Sums of squares for the gap of a 5-state chain with a matrix-product ground state

On an infinite chain with the states |0⟩, |1⟩, |2⟩, |3⟩, |4⟩, Ω has amplitudes ⋯A(s₁)A(s₂)⋯, where
A(0) = [[0,0,2], [1,0,0], [0,−2,0]]
A(1) = [[0,0,1], [1,0,0], [0,2,0]]
A(2) = [[0,0,1], [−2,0,0], [0,−1,0]]
A(3) = [[1,0,0], [0,−1,0], [0,0,−1]]
A(4) = [[0,1,0], [0,0,2], [2,0,0]]
In H = Σhᵢ, each h = P₁ + 3P₂ + 2P₃ acts on 2 adjacent sites. The P's project on the spans of these vectors:
P₁: |22⟩ − |43⟩; |11⟩ + |12⟩ + |22⟩; |01⟩ − |11⟩ + |22⟩ − |34⟩; |00⟩ + |02⟩ − 2|10⟩ + |11⟩; |02⟩ + |12⟩ + 2|21⟩ − |34⟩; |00⟩ − 2|02⟩ + |10⟩ + |11⟩ − |12⟩ + |22⟩; |02⟩ + |10⟩ − |11⟩ − |20⟩ + |21⟩ + 2|34⟩; |00⟩ + 2|01⟩ + |02⟩ − |12⟩ + |20⟩ − |21⟩ + |34⟩
P₂: |03⟩ + |13⟩ + |30⟩ + |31⟩; 2|32⟩ − |44⟩; |03⟩ − 2|23⟩ + |30⟩ − |44⟩; 3|03⟩ − 5|13⟩ − |23⟩ − 3|30⟩ + 5|31⟩ + |32⟩
P₃: 2|14⟩ − 2|33⟩ − |40⟩ − |41⟩; |04⟩ − |14⟩ + |24⟩ + 2|41⟩ + 3|42⟩; |04⟩ − |14⟩ − 3|24⟩ − 2|33⟩ + 2|40⟩ − 2|42⟩; |04⟩ + |14⟩ − 2|24⟩ + 4|33⟩ − |40⟩ − 3|41⟩ + |42⟩
Bound the bulk gap Δ.

All bounds are rounded outwards (lower ones down, upper ones up). The percentage width comes from the printed bounds.

The entries of A(s₁)A(s₂) give the 2-site states that occur in Ω:
(1,1): 4|04⟩ + 2|14⟩ + 2|24⟩ + |33⟩ + |40⟩ + |41⟩ − 2|42⟩
(1,2): −4|00⟩ + 4|01⟩ − 2|02⟩ − 2|10⟩ + 2|11⟩ − |12⟩ − 2|20⟩ + 2|21⟩ − |22⟩ + |34⟩ − |43⟩
(1,3): −2|03⟩ − |13⟩ − |23⟩ + 2|30⟩ + |31⟩ + |32⟩ + 2|44⟩
(2,1): |03⟩ + |13⟩ − 2|23⟩ − |30⟩ − |31⟩ + 2|32⟩ + 4|44⟩
(2,2): |04⟩ + |14⟩ − 2|24⟩ + |33⟩ − 4|40⟩ + 4|41⟩ − 2|42⟩
(2,3): 2|00⟩ + |01⟩ + |02⟩ + 2|10⟩ + |11⟩ + |12⟩ − 4|20⟩ − 2|21⟩ − 2|22⟩ − 2|34⟩ − 2|43⟩
(3,1): −2|00⟩ − 2|01⟩ + 4|02⟩ + 2|10⟩ + 2|11⟩ − 4|12⟩ − |20⟩ − |21⟩ + 2|22⟩ − 2|34⟩ + 2|43⟩
(3,2): 2|03⟩ − 2|13⟩ + |23⟩ + 2|30⟩ − 2|31⟩ + |32⟩ + 2|44⟩
(3,3): −4|04⟩ + 4|14⟩ − 2|24⟩ + |33⟩ + 4|40⟩ + 2|41⟩ + 2|42⟩
They span 9 of 25 dimensions. Products of length 2 span all 3×3 matrices and 3 sites have exactly 9 zero-energy states. So on any longer stretch those differ only by their end indices, and Ω is the infinite chain's only one.

The transfer map E(X) = ΣA(s)XA(s)ᵀ is [[1,1,6], [6,1,4], [4,9,1]] on X₁₁,X₂₂,X₃₃ and [[−1,2,1], [2,1,4], [2,−3,−1]] on X₁₂,X₂₃,X₃₁ (likewise transposed). From (x − 11)(x² + 8x + 25)(x³ + x² + 5x − 1)² = 0 its top eigenvalue is λ = 11, with left eigenvector L = diag(1, 1, 1) and right R = diag(32, 38, 47). The next in modulus is 5.00e^(±0.80πi), so the correlation length is 1.27.

One site has density matrix [[372,−26,106,0,0], [−26,231,−93,0,0], [106,−93,213,0,0], [0,0,0,117,0], [0,0,0,0,354]]/1287. A single mode Σₓe^(ikx)(Oₓ − ⟨O⟩)Ω is orthogonal to Ω, so Δ is at most its energy f/S, where f and S are the Fourier sums over all x of ⟨O₀†HOₓ⟩ and of the connected Cₓ = ⟨O₀†Oₓ⟩. Cₓ and S come from unrounded values. The 9 best distinct bounds from the |s⟩⟨t|, with k the best multiple of π/2 or π/3 for each O:
O | ⟨O⟩ | C₀, C₁, C₂ | f | k | S | Δ ≤
|0⟩⟨1| | −2/99 | 0.179, −238/9801, 14/9801 | 0.230 + 0.0105 cos k | π | 0.213 | 1.04
|0⟩⟨2| | 0.0824 | 0.159, −0.0184, −0.00429 | 0.22931 − 0.022025 cos k | 2π/3 | 0.19696 | 1.23
|0⟩⟨3| | 0 | 1/11, −68/14157, −58/14157 | 0.1166 + 0.001575 cos k | 2π/3 | 0.1013 | 1.15
|0⟩⟨4| | 0 | 118/429, −0.0548, 0.00858 | 0.358 − 0.0642 cos k | π | 0.404 | 1.05
|1⟩⟨0| | −2/99 | 0.289, −238/9801, 14/9801 | 0.531 + 0.0683 cos k | π | 0.322 | 1.44
|1⟩⟨4| | 0 | 118/429, 0.0418, 76/14157 | 0.505 − 0.0210 cos k | 0 | 0.371 | 1.31
|4⟩⟨0| | 0 | 124/429, −0.0548, 0.00858 | 0.509 − 0.0983 cos k | π | 0.418 | 1.46
|4⟩⟨1| | 0 | 7/39, 0.0418, 76/14157 | 0.316 + 0.0669 cos k | 0 | 0.275 | 1.40
|4⟩⟨2| | 0 | 71/429, −0.0116, −0.0113 | 0.274 − 0.0160 cos k | π/2 | 0.188 | 1.46
Optimizing a plane wave of one tensor B that replaces the A's on 1, 2, 3 sites (36, 180, 900 parameters, 5 s) gives Δ ≤ 0.255, 0.203, 0.197 at k = 5π/6.

Lower bounds. Let εₘ be the least nonzero level of m consecutive terms with open ends. Terms more than 1 apart commute, so their products are ≥ 0, and ‖h‖ ≤ 3. Squaring the block and adding its translates, as Knabe did, then gives Δ ≥ (mεₘ − 3)/(m − 1), which no length below makes positive. More flexibly, a semidefinite program makes Σᵢⱼhᵢhⱼ/(m − |i − j|) − γΣhᵢ/m + Y⊗1 − 1⊗Y ≥ 0 on the block, where Y acts on the excited states of m − 1 terms, within each class of strings that they connect. Over all translates Y cancels and only distant products are missing, so H² ≥ γH and Δ ≥ γ.
m | largest matrix | εₘ ≥ | unknowns in Y | γ | seconds
2 | 47 | 0.1926 | 56 | fails (≈ −0.95) | 0.05
3 | 219 | 0.1847 | 2322 | 0.0775 | 5

What mattered at m = 3. Each version of that inequality is limited by a worst block state (uncertified), whose products at distance 0, 1, … add up to about the best γ, in units of its energy. With Y = 0 it has 21, 54, 25% of its energy on successive terms, whereas Y forces equal shares.
version | % of its energy in the leading parts of h | products by distance | γ
Y = 0 | P₂: 45, P₁: 37, P₃: 18 | 2.082, −2.769, 0.193 | none
no products beyond distance 1 | P₁: 48, P₂: 27, P₃: 25 | 1.798, −2.195 | none
full | P₁: 45, P₂: 29, P₃: 26 | 1.8413, −1.9179, 0.1542 | 0.0775
The best trial state puts 38, 33, 29% of its energy in P₁, P₂, P₃.

So 0.0775 ≤ Δ ≤ 0.197, a width of 61% of the upper bound. A ring of 6 sites has gap 0.209 (uncertified), but these bounds are for the infinite chain.